Density-matrix bounds for quartet VF⁺ as its bond stretches, (9e, 9o)

The bond length is set to r = 1.7, 2, 2.5, 2.9, 3.4 and 4.2 Å. At each point H is the Coulomb Hamiltonian of 9 electrons in the 9 natural orbitals of a ⁴B₁ CASSCF/cc-pVDZ solution, with 11 inner orbitals (7 a₁, 2 b₁, 2 b₂) kept full. The orbitals are instead those of ⁴A₂ at 3.4 and 4.2 Å. This finite model is defined by its integrals in double precision, and its lower bounds say nothing about the continuum.

Orbitals at 1.7 Å (C2v labels; main atomic weights; outer means beyond the valence shells):
1 (b₂), 2 (b₁): F 2pπ
3 (a₁): σ on F; F 2p 86%, V 3d 10%
4 (b₂): V 3dπ
5 (a₁): V 3d
6 (a₂): V 3dδ
7 (a₁): partly outer σ
8 (b₁): partly outer F pπ
9 (a₁): outer

E(r) is H's lowest quartet eigenvalue, in millihartree (mEh) from −1042.146 hartree. The correlation energy will mean its depth below Φ, the high-spin determinant of these orbitals with most weight in that state. How do the lower bounds hold up along this path, and what do they prove about its shape?

Energy bounds are rounded outwards (lower ones down, upper ones up). The gaps and percentages that follow come from the printed numbers.

⟨H⟩ is linear in the one- and two-electron density matrices (the moments), so its minimum under conditions that every state obeys is a lower bound, here certified in interval arithmetic. The minimizing moments are called the optimum. With annihilators a, occupations n = a†a and their total N, ⟨B†B⟩ ≥ 0 for any linear combination B of monomials aa (D), a†a† (Q) or a†a (G). For aaa (T1) or a†aa (T2), the three-electron terms cancel in ⟨B†B + BB†⟩ ≥ 0. T2′ is ⟨B†B + CC†⟩ ≥ 0, where C is of type a†aa and B adds single annihilators to it. The moments are averaged over the quartet (Ψ's below, too), and obey the sum rules ⟨S²⟩ = 15/4 and ⟨X(N − 9)⟩ = 0 for X = 1 or a†a.

Full CI gives the trial state Ψ, which is numerically exact, so the gaps below are the lower bounds' own slack.
r | state | natural occupations | weight of Φ | correlation energy | E ≤
1.7 Å | ⁴B₁ | 2.00 1.98 1.98 1.00 1.00 1.00 0.02 0.02 0.00 | 0.97 | 63.1 | −62.978
2 Å | ⁴B₁ | 2.00 1.98 1.97 1.00 1.00 1.00 0.03 0.02 0.00 | 0.97 | 64.0 | −50.632
2.5 Å | ⁴B₁ | 2.00 1.98 1.93 1.00 1.00 1.00 0.07 0.02 0.00 | 0.95 | 75.2 | 26.843
2.9 Å | ⁴B₁ | 2.00 1.99 1.55 1.00 1.00 1.00 0.45 0.01 0.00 | 0.71 | 137 | 66.989
3.4 Å | ⁴A₂ | 1.99 1.99 1.01 1.00 1.00 1.00 0.99 0.01 0.01 | 0.31 | 416 | 55.294
4.2 Å | ⁴A₂ | 1.99 1.99 1.00 1.00 1.00 1.00 1.00 0.01 0.01 | 0.31 | 434 | 56.977
At 3.4 Å and 4.2 Å, Φ is a poor reference. It may lie well above the Hartree–Fock determinant, which would make the relative gaps there look smaller.

Lower bounds, with each gap as a share of the correlation energy:
r | DQ | DQG | DQG+T1 | DQG+T1+T2′
1.7 Å | −2026 (3111%) | −71.81 (14%) | −66.05 (4.9%) | −63.366 (0.61%)
2 Å | −2561 (3922%) | −58.47 (12%) | −53.41 (4.3%) | −50.995 (0.57%)
2.5 Å | −2984 (4004%) | 17.22 (13%) | 23.68 (4.2%) | 26.414 (0.57%)
2.9 Å | −3392 (2525%) | 49.07 (13%) | 59.58 (5.4%) | 66.061 (0.68%)
3.4 Å | −3710 (905%) | 51.17 (0.99%) | 53.486 (0.43%) | 55.172 (0.029%)
4.2 Å | −4035 (943%) | 53.67 (0.76%) | 55.456 (0.35%) | 56.887 (0.021%)
mean seconds | 0.09 | 0.2 | 0.5 | 3.8

Next is the DQG optimum, uncertified. An eigenvalue is the least value of a condition's mean square over B with coefficients of norm 1 (– if above −10⁻⁵). At 2.9 Å another quartet is so close that the optimum may resemble a mixture of states.
r | DQG gap | largest difference from Ψ's occupations | T1 eigenvalue | T2 eigenvalue | gap closed by T1
1.7 Å | 8.832 | 0.0072 | −0.0072 | −0.011 | 65%
2 Å | 7.838 | 0.0088 | −0.0091 | −0.013 | 65%
2.5 Å | 9.623 | 0.029 | −0.022 | −0.028 | 67%
2.9 Å | 17.919 | 0.20 | −0.036 | −0.062 | 59%
3.4 Å | 4.124 | 0.031 | −0.10 | −0.20 | 56%
4.2 Å | 3.307 | 0.012 | −0.11 | −0.21 | 54%

At 1.7 Å, Ψ has the leading weights |222111000⟩ 0.974, |211111110⟩ 0.0093, |202111020⟩ 0.0056 (digits are occupations of that point's natural orbitals, in order). The DQG optimum violates T2, for example on orbitals 3 [σ on F] and 4 [V 3dπ]. For B = a†₃↓a₄↓a₄↑ (braces are anticommutators), {B†, B} = (1−n₃↓)n₄↑n₄↓ + n₃↓(1−n₄↑)(1−n₄↓) = n₃↓ − n₃↓n₄↑ − n₃↓n₄↓ + n₄↑n₄↓ has the mean 0.001 in Ψ, but −0.003 in that optimum. Alone, this inequality gives E ≥ −71.75, closing 0.7% of the gap.

That optimum also violates T1, for example on orbitals 2 [F 2pπ], 6 [V 3dδ] and 8 [partly outer F pπ]. For B = a₈↑a₆↓a₂↑, {B†, B} = n₂↑n₆↓n₈↑ + (1−n₂↑)(1−n₆↓)(1−n₈↑) = 1 − n₂↑ − n₆↓ − n₈↑ + n₂↑n₆↓ + n₂↑n₈↑ + n₆↓n₈↑ has the rounded mean 0.000 in Ψ, but −0.003 in that optimum. Alone, this inequality gives E ≥ −71.76, closing 0.6% of the gap.

At 2.9 Å, where the DQG gap is largest in mEh, Ψ has the leading weights |222111000⟩ 0.708, |220111200⟩ 0.158, |221111100⟩ 0.124. The DQG optimum violates T2, for example on orbitals 3 [σ] and 4 [V 3dπ]. For B = a†₃↓a₄↓a₄↑, {B†, B} = (1−n₃↓)n₄↑n₄↓ + n₃↓(1−n₄↑)(1−n₄↓) = n₃↓ − n₃↓n₄↑ − n₃↓n₄↓ + n₄↑n₄↓ has the rounded mean 0.000 in Ψ, but −0.013 in that optimum. Alone, this inequality gives E ≥ 49.19, closing 0.7% of the gap.

That optimum also violates T1, for example on orbitals 5 [V 3dδ] and 7 [σ*]. For B = a₇↑a₅↓a₅↑, {B†, B} = n₅↑n₅↓n₇↑ + (1−n₅↑)(1−n₅↓)(1−n₇↑) = 1 − n₅↑ − n₅↓ − n₇↑ + n₅↑n₅↓ + n₅↑n₇↑ + n₅↓n₇↑ has the rounded mean 0.000 in Ψ, but −0.017 in that optimum. Alone, this inequality gives E ≥ 49.17, closing 0.6% of the gap.

At 4.2 Å, Ψ has the leading weights |221111100⟩ 0.371, |222111000⟩ 0.310, |220111200⟩ 0.309. The DQG optimum violates T1, for example on orbitals 3 [π], 4 [V 4sσ] and 7 [π*]. Take B₁ = a₇↑a₄↑a₃↓ and B₂ = a₇↑a₄↓a₃↑.
rounded mean of | Ψ | DQG
{B₁†, B₁} = n₃↓n₄↑n₇↑ + (1−n₃↓)(1−n₄↑)(1−n₇↑) = 1 − n₃↓ − n₄↑ − n₇↑ + n₃↓n₄↑ + n₃↓n₇↑ + n₄↑n₇↑ | 0.062 | 0.042
{B₂†, B₂} = n₃↑n₄↓n₇↑ + (1−n₃↑)(1−n₄↓)(1−n₇↑) | 0.166 | 0.000
{B₁†, B₂} = [n₇↑ + (1−n₇↑)]a†₃↓a†₄↑a₄↓a₃↑ = a†₃↓a†₄↑a₄↓a₃↑ | −0.041 | 0.081
In the last column B₂ has a mean square of about zero, which by Cauchy–Schwarz leaves no room for such a cross term. For B = B₁ − B₂, ⟨B†B + BB†⟩ = 0.042 + 0.000 − 2×0.081 = −0.120, against 0.310 in Ψ. Alone, this 2×2 block gains next to nothing.

One point's lower bound and another's upper bound enclose E(4.2 Å) − E(1.7 Å), which the trial energies put at 119.955.
conditions | at least | at most | width over that
DQG | 53.67 − (−62.978) = 116.648 | 56.977 − (−71.81) = 128.787 | 10%
DQG+T1 | 55.456 − (−62.978) = 118.434 | 56.977 − (−66.05) = 123.027 | 3.8%
DQG+T1+T2′ | 56.887 − (−62.978) = 119.865 | 56.977 − (−63.366) = 120.343 | 0.40%
DQG proves that 1.7 Å is the lowest of these points in this orbital space, whereas DQ cannot rule out 2 Å, 2.5 Å, 2.9 Å, 3.4 Å or 4.2 Å.